A dilute two-dimensional Bose gas with one repulsive step

Spinless bosons fill the plane, with ħ = mass = 1 and a pair potential v(r) that is 100 up to r = 1 and 0 beyond. We bound the ground-state energy per particle, e, in the thermodynamic limit, at the densities n = 0.002, n = 10⁻⁹, n = 2×10⁻²² and n = 5×10⁻⁵⁷.

Bounds on e are rounded outwards (lower ones down, upper ones up), and the gaps between them come from the printed numbers. Each k² is rounded down.

Solve ∇²f = vf outwards, with I₀(κr) and K₀(κr), κ = √v: κ = 10 gives f′/f = 9.486 at r = 1. Matching ln(r/a) gives the scattering length a = exp(−1/9.486) = 0.8999. Energies marked * are in units of the dilute limit, 2πn/|ln na²|.

Dyson's lemma. If −∇²f + vf = k²f has f > 0 and f′ ≥ 0 up to R, then integrating along rays in the other particles' Voronoi cells gives H ≥ k²X/2, where X counts the particles with a neighbour within R. The others form a packing, so their share is at most 2/(√3 nR²) (Thue), and e ≥ k²(1 − share)/2.

From above, take such an f with f′(b) just above 0, scaled to 1 from b on. Its product over pairs has e = (n/2)∫g(v − ½∇²ln f) (Jackson–Feenberg). The bracket is nonnegative, and as f ≤ 1 the pair distribution obeys g ≤ f²/(1 − h)², with h = n∫(1 − f²). So e ≤ e₂/(1 − h)², where e₂ = (n/2)∫(f′² + vf²).

Quantity | n = 0.002 | n = 10⁻⁹ | n = 2×10⁻²² | n = 5×10⁻⁵⁷
na² | 0.00162 | 8.10×10⁻¹⁰ | 1.62×10⁻²² | 4.05×10⁻⁵⁷
R | 33 | 47000 | 1.1×10¹¹ | 2.1×10²⁸
k² | 0.000632 | 8.93×10⁻¹¹ | 6.66×10⁻²⁴ | 7.02×10⁻⁵⁹
packed share | 0.530 | 0.5227 | 0.477 | 0.52367
e* ≥ | 0.0759 | 0.0710 | 0.0695 | 0.0691
b | 10 | 15000 | 3×10¹⁰ | 6×10²⁷
h | 0.13528 | 0.0372 | 0.0118 | 0.00443
e₂* | 1.44462 | 1.1033 | 1.0459 | 1.0173
e* ≤ | 1.9320 | 1.1903 | 1.0711 | 1.0264

Cells (Lieb–Yngvason). In Neumann cells of side ℓ, keep a share η of the kinetic energy, with gap Δ = ηπ²/(2ℓ²), and turn the rest into UX, with U = (1 − η)k²/2. In the constant state |0⟩ of p particles, let q be the chance that a pair is within R, and q₀ ≤ 1 its value without walls. Then ⟨X⟩ ≥ x = p(q/q₀)(1 − (1 − q₀)^(p−1)), and counting pairs gives ⟨X²⟩/⟨X⟩ ≤ w = min(p, p(p − 1)q[2 + (p − 2)(4q₀ + (p − 3)q)]/x). Since X ≥ X|0⟩⟨0|X/⟨X⟩, the cell's energy Eₚ is at least the smaller root of E² − (Δ + Uw)E + ΔUx, and E₁ = 0. If Eₚ ≥ μp − c up to a p at which Eₚ ≥ μp, superadditivity extends that to all p, and e ≥ μ − c/(nℓ²). The tables show a few p, and their x, w and Eₚ* use unrounded inputs.

n = 0.002: ℓ = 31, R = 11, k² = 0.009 and η = 0.67 give Δ* = 1.76, U* = 0.759 and q = 0.2843. Take μ* = 0.1841.
p | 2 | 3 | 4
x | 0.5687 | 1.369 | 2.240
w | 2.000 | 3.000 | 4.000
Eₚ* | 0.2510 | 0.5198 | 0.7373
Eₚ* − μ*p | −0.1172 | −0.0325 | 0.0009
The worst of all p ≤ 4 is p = 1, so e* ≥ 0.1841 − 0.1841/1.922, which certifies 0.0883.

n = 10⁻⁹: ℓ = 47000, R = 15000, k² = 9.89×10⁻¹⁰ and η = 0.51 give Δ* = 3.80, U* = 0.807 and q = 0.2385. Take μ* = 0.2805.
p | 2 | 4 | 6
x | 0.4770 | 2.044 | 3.822
w | 2.000 | 4.000 | 6.000
Eₚ* | 0.2852 | 1.048 | 1.684
Eₚ* − μ*p | −0.2758 | −0.074 | 0.001
The worst of all p ≤ 6 is p = 1, so e* ≥ 0.2805 − 0.2805/2.209, which certifies 0.153.

n = 2×10⁻²²: ℓ = 10¹¹, R = 3.3×10¹⁰, k² = 7.78×10⁻²³ and η = 0.31 give Δ* = 6.11, U* = 1.07 and q = 0.2522. Take μ* = 0.4192.
p | 2 | 4 | 6
x | 0.5044 | 2.109 | 3.878
w | 2.000 | 4.000 | 6.000
Eₚ* | 0.4217 | 1.563 | 2.539
Eₚ* − μ*p | −0.4167 | −0.1138 | 0.0238
The worst of all p ≤ 6 is p = 1, so e* ≥ 0.4192 − 0.4192/2, which certifies 0.209.

n = 5×10⁻⁵⁷: ℓ = 2.3×10²⁸, R = 5.8×10²⁷, k² = 9.39×10⁻⁵⁸ and η = 0.31 give Δ* = 12.0, U* = 1.34 and q = 0.1590. Take μ* = 0.5580.
p | 2 | 3 | 6 | 9
x | 0.3181 | 0.8589 | 3.209 | 5.960
w | 2.000 | 3.000 | 6.000 | 9.000
Eₚ* | 0.3566 | 0.9130 | 3.029 | 5.026
Eₚ* − μ*p | −0.7594 | −0.761 | −0.319 | 0.004
The worst of all p ≤ 9 is p = 3, so e* ≥ 0.5580 − 0.761/2.645, which certifies 0.270.

Result | n = 0.002 | n = 10⁻⁹ | n = 2×10⁻²² | n = 5×10⁻⁵⁷
e* ≥, cells reoptimized for Temple's Ux(Δ − Uw)/(Δ − Ux) | 0.0753 | 0.118 | 0.182 | 0.245
best gap/upper bound | 95% | 87% | 80% | 74%